# Turning a rounded numerical certificate into a proof: 6 electrons in 4 orbitals of nitrosamine

Nitrosamine (H₂N₂O, SMILES NN=O, with its heavy atoms numbered from the left). It lies in the xy plane. Bond lengths in Å: N1–N2 1.31; N2–O 1.22. We keep 6 electrons in 4 localized RHF/6-31G* orbitals, and freeze the other 18. Filled in the mean field: 1 = sp(O), 2 = πz(N2–O), 3 = p(O). Empty: 4 = πz*(N1–N2–O). Only the repulsion integrals that round to at least 20 millihartree in size are kept, and the mean field of the others is included in h.

H = Σ h_pq E_pq + ½ Σ (pq|rs) (E_pq E_rs − δ_qr E_ps), where E_pq = a†_p↑ a_q↑ + a†_p↓ a_q↓. It is defined by these rounded integrals, in units of 10 millihartree, with h_pq = h_qp and (pq|rs) = (qp|rs) = (rs|pq). Any others are zero.
h11 = −427, h22 = −346, h33 = −380, h44 = −250, h24 = −69
(11|11) = 86, (11|22) = 60, (11|33) = 73, (11|44) = 45, (22|22) = 61, (22|33) = 60, (22|44) = 52, (33|33) = 77, (33|44) = 47, (44|44) = 57
(12|12) = 8, (13|13) = 12, (14|14) = 5, (23|23) = 3, (24|24) = 15
(11|24) = 19, (22|24) = 8, (33|24) = 15, (44|24) = −5
(12|14) = 6, (23|34) = 2

Proved bounds are rounded outwards, and the gaps between them come from the printed numbers. Means, estimates and other approximate numbers below are rounded one at a time, so a list of them can miss its exact total in the last digit, and one that shows as zero may just be small.

Let E be the lowest energy of 6 electrons with total spin 0. A numerical solver can find a sum of squares that nearly equals H − L, but its output is inexact, so it proves nothing as it stands. The aim is to repair it while giving up as little of L as possible. We keep very few digits here, so that the cost of each step shows.

## A trial state

H is small enough to diagonalize numerically, so we use the ground state and its energy to choose a short trial state, allowing up to nine configurations and 30 determinants in all. For an upper bound, mix these configurations, where |2↑2↓⟩ means a†_1↑ a†_1↓ a†_2↑ a†_3↑ a†_3↓ a†_4↓ acting on the vacuum, and so on:
φ1 = |2220⟩
φ2 = |2022⟩
φ3 = |2↑2↓⟩ − |2↓2↑⟩
φ4 = |0222⟩
The determinant |2220⟩ has the energy −2·427 − 2·346 − 2·380 + 86 + 61 + 77 + 4·60 + 4·73 + 4·60 − 2·8 − 2·12 − 2·3 = −1356. By the Slater–Condon rules, the lower triangle of ⟨φi|H + 1356|φj⟩ is
φ1: 0
φ2: 15, 88
φ3: −2, −28, 104
φ4: 5, 8, −12, 199
Take ψ = 100 φ1 − 17 φ2 − 3 φ3 − 2 φ4. Then ⟨ψ|H + 1356|ψ⟩ = −27092 and ⟨ψ|ψ⟩ = 10311, so E ≤ −1356 − 27092/10311 ≤ −1358.62.

## The solver's answer

Let e_pqrs = E_pq E_rs − δ_qr E_ps, n_p = E_pp and T_pq = E_pq + E_qp, with numbers in place of subscripts, as in e1123, let N count the electrons, and let S² be the square of their total spin. P_pp = a_p↓ a_p↑ and P_pq = a_q↓ a_p↑ + a_p↓ a_q↑ remove singlet pairs. R_pq = (√2 a_q↑ a_p↑, a_q↓ a_p↑ + a_q↑ a_p↓, √2 a_q↓ a_p↓) removes a triplet pair. S_pq = ½ a_p† σ a_q, with σ the Pauli matrices, is a spin vector. Products of vectors are summed over their components. We give the solver a small penalty, refined over three runs, that favours using fewer operators. The solver says that H − L ≈ Σ G_XY X†Y + Z, with L = −1358.64, where
Z = (N − 6)(−198.6 + 36.2 n1 + 24.3 n2 + 36.3 n3 + 17.2 n4 + 9.4 T24) − 1.3 S²
vanishes on the states in question. G should be positive semidefinite, which would make the first part a sum of squares. It has these blocks, shown by their lower triangles.

Block 1:
P11: 0
P22: 0.1, 0.8
P33: 0, 0, 0
P44: 0.6, 5.2, −0.3, 31.8
P24: −0.1, −0.9, 0, −5.6, 1

Block 2:
P11†: 12.5
P22†: 10.2, 8.9
P33†: 4, 2.9, 1.5
P44†: 1.7, 1.5, 0.5, 0.3
P24†: 5.1, 3.7, 1.9, 0.6, 2.5

Block 3:
R12†: 0.5
R14†: 2.7, 14.1

Block 4:
R24†: 8.5

Block 5:
n1: 0
n2: 0, 0.5
E24: 0.1, −3.1, 20.7
n3: 0, −0.5, 3.6, 0.6
E42: 0, −0.5, 3.6, 0.6, 0.6
n4: 0, 0.6, −4.3, −0.7, −0.7, 0.9

Block 6:
E12: 7.7
E14: 4.8, 27.8
E21: −0.8, −0.3, 0.1
E41: 0.1, 0.6, 0, 0

Block 7:
E13: 1.8
E31: 4, 9.2

Block 8:
E23: 0
E32: 0.1, 1.6
E34: 0.1, 1, 0.6

Block 9:
S11: 0.5
S22: −0.3, 0.2
S24: −1.7, 0.9, 5.5
S33: 0.3, −0.2, −1, 0.2
S42: 0.2, −0.1, −0.8, 0.1, 0.1
S44: −2.1, 1.2, 6.9, −1.2, −1, 8.7

Block 10:
S12: 3.4
S14: −12.7, 48.2
S21: 0.5, −1.8, 0.1
S41: 0.3, −1, 0, 0

Block 11:
S32: 0.4
S34: −2.3, 12.5
S43: 0, 0.1, 0

## What is wrong with it

First, the identity isn't exact. To find the error ε = H − L − Z − Σ G X†Y, put everything in normal order, using
P_pr†P_qs = e_pqrs + e_psrq, halved for each P with two equal indices
R_pr†R_qs = e_pqrs − e_psrq
E_qp†E_rs = e_pqrs + δ_qr E_ps
S_qp†S_rs = ¾ δ_qr E_ps − ¼ e_pqrs − ½ e_psrq
The adjoints of P and R give the same two-electron terms, along with one-electron terms and constants from their commutators. An operator and its adjoint have the same mean in a real state, so we count them together. For example, here are a few coefficients in H, less those in Z and in each block that has them:
e1122: 60 − 61.15 − 0.5 − 0.15 + 1.75 = −0.05
e1124: 38 − 18.8 − 5.4 − 0.2 − 0.75 − 12.7 = 0.15
e1441: 5 − 1.3 + 14.1 − 27.8 − 2.1 + 12.05 = −0.05
e2222: 30.5 − 25.275 − 0.4 − 4.45 − 0.5 + 0.15 = 0.025
e2244: 52 − 42.15 − 1 − 2.5 − 8.5 − 1.2 + 3.4 = 0.05
Altogether,
ε = 0.24 + 0.125 E11 − 0.55 E24 + 0.025 E33 − 0.05 e1111 − 0.05 e1122 + 0.15 e1124 − 0.1 e1144 + 0.05 e1212 + 0.15 e1214 − 0.025 e1221 − 0.05 e1241 − 0.05 e1441 + 0.025 e2222 − 0.15 e2233 + 0.05 e2244 − 0.1 e2323 − 0.05 e2334 − 0.1 e2424 + 0.05 e2433 + 0.05 e2444 + 0.025 e3333 − 0.1 e3344 − 0.05 e3434 + 0.025 e3443 − 0.1 e4444

Second, an optimal G has eigenvalues at zero, and rounding pushes some of them below it. The blocks' lowest eigenvalues, rounded down and checked exactly, are −0.095, −0.011, −0.017, 8.5, −0.122, −0.015, 0.051, −0.047, −0.077, −0.058 and −0.033.

## The crudest repair

The mean of each E is at most 2 in size, and that of each e at most 4. Adding up the sizes of the coefficients gives ε ≥ 0.24 − 2·0.7 − 4·1.55 = −7.36. A block whose lowest eigenvalue is −η is at least −η Σ X†X, and each X†X is at most its largest eigenvalue:
block 1: Σ X†X ≤ 1 + 1 + 1 + 1 + 2 = 6
block 2: Σ X†X ≤ 1 + 1 + 1 + 1 + 2 = 6
block 3: Σ X†X ≤ 6 + 6 = 12
block 5: Σ X†X ≤ 4 + 4 + 2 + 4 + 2 + 4 = 20
block 6: Σ X†X ≤ 2 + 2 + 2 + 2 = 8
block 8: Σ X†X ≤ 2 + 2 + 2 = 6
block 9: Σ X†X ≤ 0.75 + 0.75 + 1.5 + 0.75 + 1.5 + 0.75 = 6
block 10: Σ X†X ≤ 1.5 + 1.5 + 1.5 + 1.5 = 6
block 11: Σ X†X ≤ 1.5 + 1.5 + 1.5 = 4.5
So E ≥ −1358.64 − 7.36 − 6·0.095 − 6·0.011 − 12·0.017 − 20·0.122 − 8·0.015 − 6·0.047 − 6·0.077 − 6·0.058 − 4.5·0.033 = −1370.6405.

## Using the number of pairs

That allows every term of ε to be as bad as the limits of 2 and 4 permit, all at once, although its mean in ψ is only about −0.18. A better way is to treat ε like a Hamiltonian. For a fixed number of particles it is a constant plus a sum over pairs, with its one-particle part shared among each particle's partners. So it is at least that constant, plus the number of singlet pairs times the lowest singlet eigenvalue of that two-particle matrix, and the same for triplets. Here the electrons form 6 singlet and 9 triplet pairs, and the 2 holes 1 and 0. With the eigenvalues rounded down,
by electrons, ε ≥ 0.24 − 6·0.281 − 9·0.146 = −2.76
by holes, ε ≥ −0.96 + 0.264 = −0.696

The same method applies to the sum of the terms −η Σ X†X, whose mean in ψ is about −2.29. By electrons, it is at least −0.27 − 6·0.508 − 9·0.096 = −4.182. By holes, it is at least −2.522 + 0.107 = −2.415. So E ≥ −1358.64 − 0.696 − 2.415 = −1361.751.

## Letting the pair blocks absorb the errors

An error only matters in the directions where G is nearly zero. Elsewhere G can absorb it for nothing. The blocks of P and R are themselves a two-particle matrix for electrons, and those of their adjoints are one for holes. So add ε, and the terms −η Σ X†X of all the other blocks, to one of these before taking its lowest eigenvalues.
With block 1, by electrons, the sum is at least −0.03 − 6·0.458 − 9·0.19 = −4.488.
With blocks 2, 3 and 4, by holes, the sum is at least −3.482 + 0.602 = −2.88.
So E ≥ −1358.64 − 2.88 = −1361.52.
We try the remaining repairs only by holes.

## Raising only the cheap diagonal entries

Adding η to every diagonal entry of a block costs η times the mean of Σ X†X. It may be cheaper to raise only the entries that its negative directions need, and among those to prefer an X†X with a small mean in ψ.
In block 1 the means are about 1.00, 0.97, 1.00, 0.03 and 0.00. Adding 0.02 for P11, 0.11 for P22, 0.08 for P33 and 0.19 for P24 makes it positive.
In block 5 the means are about 4.00, 3.88, 0.06, 4.00, 1.94 and 0.12. Adding 0.03 for n1 and 1.55 for E24 makes it positive.
In block 6 the means are about 0.00, 0.00, 0.06 and 1.94. Adding 0.01 for E21 and 0.02 for E41 makes it positive.
In block 8 the means are about 0.06, 0.00 and 0.00. Adding 0.04 for E23 and 0.07 for E34 makes it positive.
In block 9 the means are about 0.00, 0.00, 0.04, 0.00, 1.45 and 0.00. Adding 0.16 for S11, 0.04 for S22, 0.07 for S24, 0.12 for S33 and 0.05 for S42 makes it positive.
In block 10 the means are about 0.00, 0.00, 0.04 and 1.46. Adding 0.1 for S12, 0.1 for S21 and 0.05 for S41 makes it positive.
In block 11 the means are about 0.00, 0.00 and 1.46. Adding 0.09 for S32 and 0.01 for S43 makes it positive.
With these in place of the terms in η, the sum by holes is at least −1.67 − 1.394 = −3.064. So E ≥ −1358.64 − 3.064 = −1361.704.

## Writing out the squares instead

Another way to make a block positive is to write it as explicit squares. Complete the square on its largest diagonal entry, round the coefficients, and repeat until only rounding errors are left. Squares are positive however they are rounded, and what is left of the block joins ε.
block 1: 31.8|P44 + 0.02 P11 + 0.16 P22 − 0.01 P33 − 0.18 P24|²
block 5: 20.7|E24 − 0.15 n2 + 0.17 n3 + 0.17 E42 − 0.21 n4|²
block 6: 27.8|E14 + 0.17 E12 − 0.01 E21 + 0.02 E41|² + 6.9|E12 − 0.11 E21|²
block 8: 1.6|E32 + 0.06 E23 + 0.63 E34|²
block 9: 8.7|S44 − 0.24 S11 + 0.14 S22 + 0.79 S24 − 0.14 S33 − 0.11 S42|²
block 10: 48.2|S14 − 0.26 S12 − 0.04 S21 − 0.02 S41|²
block 11: 12.5|S34 − 0.18 S32 + 0.01 S43|²
With no terms in η, the sum by holes is then at least −0.8397 + 0.084 = −0.7557. So E ≥ −1358.64 − 0.7557 = −1359.3957.

## What each repair costs

| repair | loss from L, in millihartree |
| --- | --- |
| adding up the sizes | 120 |
| counting pairs | 31.1 |
| absorbing the errors | 28.8 |
| raising only the cheap entries | 30.6 |
| writing out the squares | 7.56 |

## Result

So, rounding outwards, −1359.40 ≤ E ≤ −1358.62 is proved for this Hamiltonian. The window is 0.78 wide (about 7.8 millihartree). Diagonalizing in floating point gives E ≈ −1358.63, which isn't part of the proof.